A renormalized lower bound for the spin-1 XY chain

Each site n ∈ ℤ has a spin Sₙ of length 1 (ħ = 1), and

H = Σₙ [SˣₙSˣₙ₊₁ + 0.75 SʸₙSʸₙ₊₁].

Bound the ground-state energy per site, e, by consistent marginals that a matrix-product tensor compresses.

Bounds are rounded outwards (lower ones down, upper ones up). Gaps come from the printed numbers.

Turning every second spin by π about y makes the summand −SˣₙSˣₙ₊₁ + 0.75 SʸₙSʸₙ₊₁, and all below is in that frame. Take the matrix-product state with A(+) = [[−13, −7], [−7, 0]], A(0) = [[20, 0], [0, −8]] and A(−) = [[−13, 7], [7, 0]]. On the entries 11, 12, 22 of a symmetric M, its transfer map M → ΣAMAᵀ is [[738, 0, 98], [0, −62, 0], [98, 0, 64]], with leading eigenvalue 401 + √123173 ≈ 751.96. Contracting with the fixed point [[0.875, 0], [0, 0.125]] (shown rounded) on both sides gives ⟨SˣₙSˣₙ₊₁⟩ = 0.9374 and ⟨SʸₙSʸₙ₊₁⟩ = −0.1518, so e ≤ −1.0512. Bond dimension χ = 32 gives e ≤ −1.05364. The best product state found has −1.00000, which puts the correlation energy at about 0.05364. Gaps to −1.05364, in brackets below, are fractions of that.

Minimizing the energy over density matrices of a window whose left and right marginals agree gives e ≥ −1.25001 on 2 sites (366%), −1.095 on 3 (77%), −1.069 on 4 (29%) and −1.0589 on 5 (9.8%), the last in 2 s.

Beyond four sites, keep only ω = (1⊗W⊗1)ρ(1⊗W⊗1)ᵀ, of side 9χ², where W sends the inner spins to the product of their matrices: ++ → [[218, 91], [91, 49]], +0 → [[−260, 56], [−140, 0]], +− → [[120, −91], [91, −49]], 0+ → [[−260, −140], [56, 0]], 00 → [[400, 0], [0, 64]], 0− → [[−260, 140], [−56, 0]], −+ → [[120, 91], [−91, −49]], −0 → [[−260, −56], [140, 0]], −− → [[218, −91], [−91, 49]], and so on. If R and L multiply in one more spin's matrix on the right and on the left, the next length's ω′ ⪰ 0 has tr_right ω′ = (1⊗R)ω(1⊗R)ᵀ and tr_left ω′ = (L⊗1)ω(L⊗1)ᵀ. The state is also averaged over the rotation by π about z and the rotation by π about x, which the four-site ρ must respect. The true state meets all these conditions whatever the tensor, so each entry below is a lower bound on e. A column ends when it stalls, closes the gap or grows costly.

sites | side of ρ | the tensor above | a χ = 3 tensor with energy −1.05351
6 | 729 | −1.0560 (4.4%), 0.2 s | −1.0557 (3.8%), 2 s
8 | 6561 | −1.0547 (2.0%), 0.2 s | −1.05405 (0.76%), 3 s
12 | 3¹² | −1.05447 (1.5%), 0.4 s | −1.05378 (0.26%), 7 s
16 | 3¹⁶ | −1.05447 (1.5%), 0.7 s | −1.05377 (0.24%), 15 s
24 | 3²⁴ | not run | −1.05377 (0.24%), 34 s

Compression leaves a gap of 0.00013 at best in this table, 40 times smaller than the 0.00526 of five full sites. A random χ = 2 tensor gives −1.05781 (7.8%) on 12 sites. Altogether −1.05377 ≤ e ≤ −1.05364. The lower bound comes from the table's entry for 24 sites and χ = 3, and the upper from the state with χ = 32, by separate certificates that are not printed.

uncertified mean, in the turned frame | optimum on 24 sites, χ = 3 | a trial state of large χ
SˣₙSˣₙ₊₁ | 0.9273 | 0.9283
SʸₙSʸₙ₊₁ | −0.1686 | −0.1671